An exciton moving across a magnetic field

An electron and a hole with mass ratio m_h/m_e = 1 have pseudomomentum K = 2 across a field B = 4, which puts their guiding centres K/B = 0.5 apart. In units with reduced mass and Coulomb coupling 1, their relative motion has H = ½p² + 2(x − 0.5)² + 2y² − 1/r. Enclose E, the lowest level with even parity under y → −y and odd parity under z → −z, in the 3D continuum.

Bounds, including intermediate ones, are rounded outwards (lower ones down, upper ones up), and each ε up to which W ≥ 0 is proved is rounded down. Gaps and percentages come from the printed numbers.

Expanded, H = H₀ − 1/r with H₀ = ½p² + 2ρ² − 2x + 0.5, where ρ² = x² + y². Its normal modes have Ω = 2 along x; Ω = 2 along y, and motion along z is free. So its spectrum in the sector starts at E₀ = 2.

Dropping the harmonic terms leaves the Coulomb level n = 2, so E ≥ −1/8. Giving 0.16p² to the attraction puts its level n = 2 at −0.125/0.32. Then H₀ − 0.16p² starts at 2·√0.68 ≥ 1.6492. Together, E ≥ 1.2585. From above, the trial function r e^(−λr) with nℓ, abs(m) = 2p, 0 has ⟨H⟩ = 0.5λ² − 0.5λ + 0.5 + 6/λ², and λ = 2 gives E ≤ 3.

To prove E ≥ ε, show that H − ε has no negative eigenvalue. For a share t of the kinetic energy, write H − ε = [t(p² + λ²)/2 − 1/r] + W. The bracket is diagonal in the Sturmians, which are Coulomb functions with the common exponent λ and ⟨1/r⟩ = 1. Its entries are tλn − 1, with n = radial nodes + ℓ + 1, so only the first few are negative. If W ≥ 0, then W ≥ WP(PWP)⁻¹PW for any projector P (Aronszajn), and with P on a few Sturmians that leaves a finite matrix. For one function φ, with w = ⟨s, Wφ⟩ on each Sturmian s, the determinant changes sign, so that one negative eigenvalue is lifted, if ⟨φ, Wφ⟩ + Σw²/(tλn − 1) < 0. Sturmians left out of a table have w = 0.

Take t = 0.16, λ = 2.5 and ε = 1.33. Then H₀ − 0.08p² starts at 2·√0.84 ≥ 1.8330. That is at least ε + tλ²/2 = 1.83, so W ≥ 0. For the single Sturmian φ with nℓ, abs(m) = 2p, 0,
  Wφ = [4.2/r − 3.955 + 2ρ² − 2x]φ.
The table has each operator's element between s and φ at λ = 1. By scaling, w is their sum with the weights −3.955/2.5 = −1.582, 2/2.5³ = 0.128 and −2/2.5² = −0.32, plus 4.2 for s = φ.
s (nℓ, abs(m)) | overlap | ρ² | x | w | tλn − 1 | w²/(tλn − 1)
2p, 0 | 2 | 6 | 0 | 1.804 | −0.2 | −16.27
3p, 0 | −1 | −9 | 0 | 0.4300 | 0.2 | 0.9245
3d, 1 | 0 | 0 | −3 | 0.9600 | 0.2 | 4.608
4p, 0 | 0 | 9√10/5 | 0 | 0.7286 | 0.6 | 0.8848
4d, 1 | 0 | 0 | √6/2 | −0.3919 | 0.6 | 0.2560
4f, 0 | 0 | −12√10/5 | 0 | −0.9715 | 0.6 | 1.573
5p, 0 | 0 | −3√5/5 | 0 | −0.1717 | 1 | 0.02948
5f, 0 | 0 | 6√5/5 | 0 | 0.3435 | 1 | 0.1180
The last column and ⟨φ, Wφ⟩ = 1.804 add up to −6.1 < 0. That lifts the bracket's only negative entry, so E ≥ 1.33.

Now P takes all Sturmians with n ≤ N. The upper bound is Rayleigh–Ritz's in the same shells, with its own λ, and both are checked in interval arithmetic.
N | functions | λ | t | lower | upper | gap/binding | seconds, given λ
2 | 1 | 2.4 | 0.16 | 1.37 | 3.0 | 5.3 | 0.02
3 | 3 | 1.9 | 0.2 | 1.42 | 2.38 | 3.1 | 0.02
4 | 7 | 2.5 | 0.123 | 1.48 | 2.11 | 2.0 | 0.02
6 | 22 | 2.5 | 0.105 | 1.55 | 1.85 | 0.97 | 0.03
8 | 50 | 2.5 | 0.094 | 1.600 | 1.760 | 0.52 | 0.03
11 | 125 | 3 | 0.064 | 1.644 | 1.710 | 0.21 | 0.07
15 | 308 | 4 | 0.036 | 1.670 | 1.694 | 0.078 | 0.4
18 | 525 | 4 | 0.035 | 1.679 | 1.691 | 0.039 | 2
The binding energy obeys 0.309 ≤ E₀ − E ≤ 0.321, and relative gaps use its lower end. The earlier lower bounds fall short of the best upper one by 588% (free atom), 140% (shared kinetic energy) and 117% (one-function projection).

Keeping only the lowest angular momenta, at N = 15 and the same λ, with t searched afresh:
max ℓ | its weight in ψ at N = 18 (uncertified) | lower | upper
1 | 0.5254 | 1.22 | 2.8
2 | 0.0926 | 1.36 | 2.26
3 | 0.1968 | 1.46 | 2.04
4 | 0.0538 | 1.52 | 1.90
5 | 0.0632 | 1.55 | 1.84

At N = 15 and λ = 4, a small t leaves more Sturmians with tλn < 1, and a large t makes W ≥ 0 fail sooner:
t | 1/(tλ) | W ≥ 0 is proved up to ε = | lower
0.004 | 62.5 | 1.9639 | none found
0.009 | 27.8 | 1.9189 | none found
0.02 | 12.5 | 1.8198 | 1.49
0.036 | 6.94 | 1.6756 | 1.670
0.071 | 3.52 | 1.3596 | 1.359

The best Ritz function's moments (uncertified), with the first trial's in brackets, are ⟨1/r⟩ ≈ 0.523 (1.00), ⟨x²⟩ ≈ 0.476 (0.375), ⟨y²⟩ ≈ 0.246 (0.375), ⟨z²⟩ ≈ 5.97 (1.13) and ⟨x⟩ ≈ 0.478 (0).

Other levels, bounded the same way:
sector | level | lower | upper | level − E ≥ | ≤
even in y, even in z | 1 | 0.89281 | 0.89284 | −0.79819 | −0.78616
odd in y, even in z | 1 | 3.27936 | 3.28009 | 1.58836 | 1.60109